Seven quantum particles joined as a network of 12 bonds: bounds from springs

Seven distinguishable particles of mass 1 move in the two-dimensional continuum at zero total momentum. They are bonded along 16, 17, 23, 24, 25, 34, 35, 46, 47, 56, 57, 67, and H = Σpᵢ²/2mᵢ + Σ_bonds v(r), with ħ = 1. Bound the ground-state energy E for v = −1/r and v = r⁴.

Bounds are rounded outwards (lower ones down, upper ones up), and the constants in their formulas in the safe direction; error margins can move even an exact value by one in its last digit. Percentages come from the printed numbers.

If the kinetic energy is at least Σap², with each p conjugate to its bond, then E is at least the sum of the lowest levels e(a) of ap² + v. The naive split divides each particle's 1/2m equally among its bonds. Any springs kr²/2 on the bonds give a split that wastes nothing: if their ground state has ⟨r²⟩ = D on a bond, then a = kD²/2 and p = Σₗ⟨rₗ·r⟩pₗ/⟨r²⟩ (optimized Hall–Post). In the tables D, a and e are rounded down in turn, and sums count each bond of a row. For k = 1 the normal modes' z = ω² solve (z − 4)²(z − 5)(z³ − 11z² + 34z − 28) = 0, and are 1.32, 3.36, 4, 4, 5, 6.32, so Σω = ΣD ≈ 11.73.
bonds | naive a | D | a
16, 17 | 1/4 + 1/8 = 3/8 | 1.06507 | 0.56718
23 | 1/6 + 1/6 = 1/3 | 0.99999 | 0.49999
24, 25, 34, 35 | 1/6 + 1/8 = 7/24 | 0.98183 | 0.48199
46, 47, 56, 57 | 1/8 + 1/8 = 1/4 | 0.94490 | 0.44641
67 | 1/8 + 1/8 = 1/4 | 0.89442 | 0.39999

For v = −1/r, scaling gives e(a) = −1/a. The best springs obey k ∝ 1/D^(3/2), solved by iteration (0.06 s) and rounded.
bond | naive e | e at k = 1 | tuned k | D | a | e
16 (×2) | −2.667 | −1.764 | 0.62 | 1.2989 | 0.5230 | −1.913
23 | −3.000 | −2.001 | 0.78 | 1.1180 | 0.4874 | −2.052
24 (×4) | −3.429 | −2.075 | 0.82 | 1.0785 | 0.4768 | −2.098
46 (×4) | −4.000 | −2.241 | 0.92 | 0.9995 | 0.4595 | −2.177
67 | −4.000 | −2.501 | 1 | 0.9470 | 0.4484 | −2.231
Summing over bonds gives E ≥ −42.050 (naive), −25.294 (k = 1) and −25.209 (tuned k). Parabolas α + 1.4 kr²/2 that touch v lie above it, so envelope theory gives Σα + Σω ≤ −18.895 + 10.646 × √1.4, and E ≤ −6.298. A Gaussian with variances sD has ⟨H⟩ ≤ 2.6615/s − 14.514/√s, so E ≤ −19.787 at s = 0.134. Write it as exp(−ρ²/4s). Any function of this hyperradius ρ sees at most −0.88717∇² − 47.057/ρ in 12 dimensions, the operator that reproduces those terms, so E ≤ −20.627.
Thus −25.209 ≤ E ≤ −20.627. Relative to the best upper bound, the three splits fall short by 104%, 23% and 22%, and the envelope misses by 69%. Tuning the springs closes 2% of the gap left at k = 1.

For v = r⁴, scaling gives e(a) ≥ 2.34482 a^(2/3). The best springs obey k ∝ D, solved by iteration (0.05 s) and rounded.
bond | naive e | e at k = 1 | tuned k | D | a | e
16 (×2) | 1.219 | 1.6066 | 1 | 1.07611 | 0.57900 | 1.6289
23 | 1.127 | 1.4771 | 0.95 | 1.02868 | 0.50263 | 1.4823
24 (×4) | 1.031 | 1.4414 | 0.94 | 1.01356 | 0.48283 | 1.4431
46 (×4) | 0.930 | 1.3696 | 0.92 | 0.98350 | 0.44494 | 1.3666
67 | 0.930 | 1.2729 | 0.87 | 0.93453 | 0.37990 | 1.2299
Summing over bonds gives E ≥ 12.339 (naive), 17.2072 (k = 1) and 17.2088 (tuned k). Parabolas α + 2.64 kr²/2 that touch v lie below it, so envelope theory gives Σα + Σω ≥ −4.609 + 11.372 × √2.64, and E ≥ 13.868. A Gaussian with variances sD has ⟨H⟩ ≤ 2.8433/s + 97.808 s², so E ≤ 17.476 at s = 0.244. Functions of its hyperradius see at most −0.94777∇² + 0.58220 ρ⁴ in 12 dimensions, so E ≤ 17.395.
Thus 17.2088 ≤ E ≤ 17.395. Relative to the best upper bound, the three splits fall short by 29%, 1.1% and 1.1%, and the envelope misses by 20%. Tuning the springs closes under 1% of the gap left at k = 1.